Casimir bounds for spins 1/2 and 1 on a 12-site fragment of the face-centred cubic lattice

Sites 1, 4, 12 have spin s = 1; sites 2, 3, 5…11 have spin s = 1/2. H = Σ J Sᵢ·Sⱼ over 24 bonds:
J = 2 on 2–6, 3–6, 6–8, 6–11, 8–9, 8–10, 9–11, 10–11
J = 1 on 1–2, 1–3, 1–5, 1–6, 2–4, 3–4, 4–6, 4–7, 5–8, 6–9, 6–10, 7–11, 9–12, 10–12
J = −1 on 8–12, 11–12
Bound E₀, the lowest of its 13,824 energies, by splitting H into solvable pieces.

Bounds are rounded outwards (lower ones down, upper ones up). Gaps, the slack and its shares come from the printed numbers.

If H is a sum of pieces, E₀ is at least the sum of their lowest eigenvalues. S(A) sums the spins on the sites A, so S(A)² = Σ s(s+1) + 2Σ Sᵢ·Sⱼ. Two such spins of sizes a and b, coupled to c (written a ⊗ b → c), have S(A)·S(B) = [c(c+1) − a(a+1) − b(b+1)]/2. Images are under the 8 symmetries generated by (9 10), (2 3) and (1 4)(5 7)(8 11).

Minimizing each bond, E₀ ≥ −10×(1/2)×(1 + 1) − 8×2×(1/2)×(1/2 + 1) − 4×(1/2)×(1/2 + 1) − 2×(1/2)×1 = −26. That would need S₆·S(1,2,3,4,8,9,10,11) = −2×1 − 6×0.75 = −6.5, below its minimum −3.

A star is a site with some of its neighbours. A linear program shares the couplings among stars:
  S₆·S(1,2,3,4,8,9,10,11) ≥ −(1/2)×(5 + 1) = −3
  S₈·S(5,6,9,10) ≥ −(1/2)×(2 + 1) = −1.5; likewise S₁₁·S(6,7,9,10)
  S₂·S(1,4,6) ≥ −(1/2)×(5/2 + 1) = −1.75; likewise S₃·S(1,4,6)
  S₉·S(8,11,12) ≥ −(1/2)×(2 + 1) = −1.5; likewise S₁₀·S(8,11,12)
  S₁·S₅ ≥ −(1/2)×(1 + 1) = −1; likewise S₄·S₇
  −S₈·S₁₂ ≥ −(1/2)×1 = −0.5; likewise S₁₁·S₁₂
Pairs in several pieces get their full J: 2×1 = 2 on 2–6, 6–8, 8–9 (and pairs equivalent by symmetry). So E₀ ≥ −3 − 2×1.5 − 2×1.75 − 2×1.5 − 2×1 − 2×0.5 = −15.5. No weights do better: ⟨Sᵢ·Sⱼ⟩ = −0.75 on 1–2, 1–3, 2–4, 3–4, 9–12, 10–12; −1 on 1–5, 4–7; −0.5 on 1–6, 4–6, 6–8, 6–11; −0.25 on 2–6, 3–6, 5–8, 6–9, 6–10, 7–11; −0.375 on 8–9, 8–10, 9–11, 10–11; 0.5 on 8–12, 11–12 obeys all such inequalities at this energy. But it makes S(6,8,9)² = 2.25 + 2×(−0.5 − 0.25 − 0.375) = 0, below its minimum 0.75.

Adding triangles:
  0.5 S₆·S(1,2,3,4,8) ≥ −0.5×(1/2)×(7/2 + 1) = −1.125; likewise S₆·S(1,2,3,4,11)
  S₂·S(1,4,6) ≥ −(1/2)×(5/2 + 1) = −1.75; likewise S₃·S(1,4,6)
  0.5 S₈·S(6,9,10) ≥ −0.5×(1/2)×(3/2 + 1) = −0.625; likewise S₁₁·S(6,9,10)
  S₉·S(8,11,12) ≥ −(1/2)×(2 + 1) = −1.5; likewise S₁₀·S(8,11,12)
  S₅·S(1,8) ≥ −(1/2)×(3/2 + 1) = −1.25; likewise S₇·S(4,11)
  0.25 S(6,8,9)² ≥ 0.25×(1/2)×(3/2) = 0.1875; likewise S(6,8,10)², S(6,9,11)² and S(6,10,11)²
  −S₈·S₁₂ ≥ −(1/2)×1 = −0.5; likewise S₁₁·S₁₂
Pairs in several pieces get their full J: 2×0.5 = 1 on 1–6, 6–9; 1 + 2×0.5 = 2 on 2–6, 8–9; 4×0.5 = 2 on 6–8 (and pairs equivalent by symmetry). Subtract the squares' s(s+1) terms, 3×0.75 = 2.25. So E₀ ≥ −2×1.125 − 2×1.75 − 2×0.625 − 2×1.5 − 2×1.25 + 4×0.1875 − 2×0.5 − 2.25 = −15. Bicliques such as S(6,12)·S(8,9,10,11) gain nothing.

S(A)², S(B)² and S(A)·S(B) commute, so mixed pieces are solvable too, bonded or not:
  S(1,4)·S(2,3,6) + S(2,3,6)² is least at 2 ⊗ 3/2 → 1/2: (−4.5) + 3.75 = −0.75
  S₉·S(6,8,11,12) + 0.1 S(6,8,11,12)² is least at 1/2 ⊗ 5/2 → 2: (−1.75) + 0.1×8.75 = −0.875 [2 images]
  S₈·S(6,9,10) ≥ −(1/2)×(3/2 + 1) = −1.25; likewise S₁₁·S(6,9,10)
  −0.4 S₁₂·S(6,8,11) + 0.3 S(6,8,11)² is least at 1 ⊗ 1/2 → 3/2: −0.4×0.5 + 0.3×0.75 = 0.025
  S₅·S(1,8) ≥ −(1/2)×(3/2 + 1) = −1.25; likewise S₇·S(4,11)
  −0.5 S(8,11,12)² ≥ −0.5×2×3 = −3
  −2 S₂·S₃ ≥ −2×(1/2)×(1/2) = −0.5
Pairs in several pieces get their full J: 2 − 2 = 0 on 2–3; 1 + 0.6 + 2×0.2 = 2 on 6–8; 2×0.2 − 0.4 = 0 on 6–12; 2×1 = 2 on 8–9; 0.6 + 2×0.2 − 1 = 0 on 8–11; 2×0.2 − 0.4 − 1 = −1 on 8–12 (and pairs equivalent by symmetry). Subtract the squares' s(s+1) terms, −0.3×2 + 3.5×0.75 = 2.025. So E₀ ≥ −0.75 − 2×0.875 − 2×1.25 + 0.025 − 2×1.25 − 3 − 0.5 − 2.025 = −13.

Any state's mean energy bounds E₀ from above. A collinear state with 2, 3, 5, 6, 7, 9, 10 down frustrates 2–6, 3–6, 6–9, 6–10 and gives −18×0.5 − 2×0.25 + 2×0.25 + 2×0.5 = −8. In a coupled state Sᵢ acts as gᵢS(A) (projection theorem), with g = 1 at first. Joining A to B adds the energy K times the product S(A)·S(B), where K = Σ J gᵢgⱼ over the bonds between them:
  Align S(1,4) to 2: g = 1/2.
  Align S(2,3) to 1: g = 1/2.
  Align S(5,6,7) to 3/2: g = 1/3.
  Align S(8,11,12) to 2: g = 1/4 for s = 1/2 and 1/2 for s = 1, inner bonds −2×1×0.5 = −1.
  Align S(9,10) to 1: g = 1/2.
  S(1,4) with S(2,3), 2 ⊗ 1 → 1: product (2 − 6 − 2)/2 = −3, K = 4×1×(1/2)×(1/2) = 1, energy −3; g scales by (6 − 3)/2 = 3/2 and −1/2.
  S(8,11,12) with S(9,10), 2 ⊗ 1 → 1: product (2 − 6 − 2)/2 = −3, K = 4×2×(1/4)×(1/2) + 2×1×(1/2)×(1/2) = 1.5, energy −4.5; g scales by (6 − 3)/2 = 3/2 and −1/2.
  S(1,2,3,4) with S(8…12), 1 ⊗ 1 → 2: product (6 − 2 − 2)/2 = 1, K = 0, energy 0; g scales by 1/2 and 1/2.
  S(1,2,3,4,8…12) with S(5,6,7), 2 ⊗ 3/2 → 1/2: product (0.75 − 6 − 3.75)/2 = −4.5, K = 4×1×(1/3)×(3/8) + 2×2×(−1/8)×(1/3) + 2×1×(3/16)×(1/3) + 2×2×(3/16)×(1/3) + 2×1×(−1/8)×(1/3) = 0.625, energy −2.8125.
So E₀ ≤ −1 − 3 − 4.5 − 2.8125 = −11.3125, with S = 1/2.

method | certified E₀ | relative gap to −11.858
24 bonds | ≥ −26.000 | 119%
+ 364 stars | ≥ −15.500 | 31%
+ 12 triangles | ≥ −15.000 | 26%
+ 39 bicliques | ≥ −15.000 | 26%
10 pieces as above | ≥ −13.000 | 9.6%
best mixed pieces found on pairs, ≤ 6 connected sites, stars or bicliques (0.4 s) | ≥ −12.841 | 8.3%
SDP, ⟨O†O⟩ ≥ 0 for O linear in the spins (29 moments, <0.1 s) | ≥ −21.600 | 82%
SDP, O quadratic (508 moments, 0.3 s) | ≥ −12.016 | 1.3%
collinear | ≤ −8.000 | 33%
coupled | ≤ −11.312 | 4.6%
diagonalization (blocks ≤ 733, 0.3 s) | −11.859 to −11.858 | 0

Uncertified ⟨Sᵢ·Sⱼ⟩, averaged over images, in the ground state (coupled state in brackets): −0.716 (−0.750) on 1–2, −0.864 (−0.563) on 1–5, −0.205 (−0.563) on 1–6, 0.013 (0.188) on 2–6, −0.180 (−0.281) on 5–8, −0.414 (−0.281) on 6–8, 0.229 (0.188) on 6–9, −0.365 (−0.375) on 8–9, 0.466 (0.500) on 8–12, −0.746 (−0.750) on 9–12. The last split's slack, −11.858 + 13 = 1.142, divides among its pieces by how far their means in that state (from unrounded correlations) exceed their minima:
piece | mean | minimum | share with images
S₅·S(1,8) | −1.044 | −1.25 | 36%
S(1,4)·S(2,3,6) + S(2,3,6)² | −0.474 | −0.75 | 24%
S₈·S(6,9,10) | −1.144 | −1.25 | 19%
−0.4 S₁₂·S(6,8,11) + 0.3 S(6,8,11)² | 0.16 | 0.025 | 12%
−0.5 S(8,11,12)² | −2.929 | −3 | 6%
S₉·S(6,8,11,12) + 0.1 S(6,8,11,12)² | −0.857 | −0.875 | 3%
−2 S₂·S₃ | −0.5 | −0.5 | 0%

Diagonalization finds S = 1/2 for the ground state. It puts other total spins, led by 3/2, above −11.459, so at least 0.399 higher.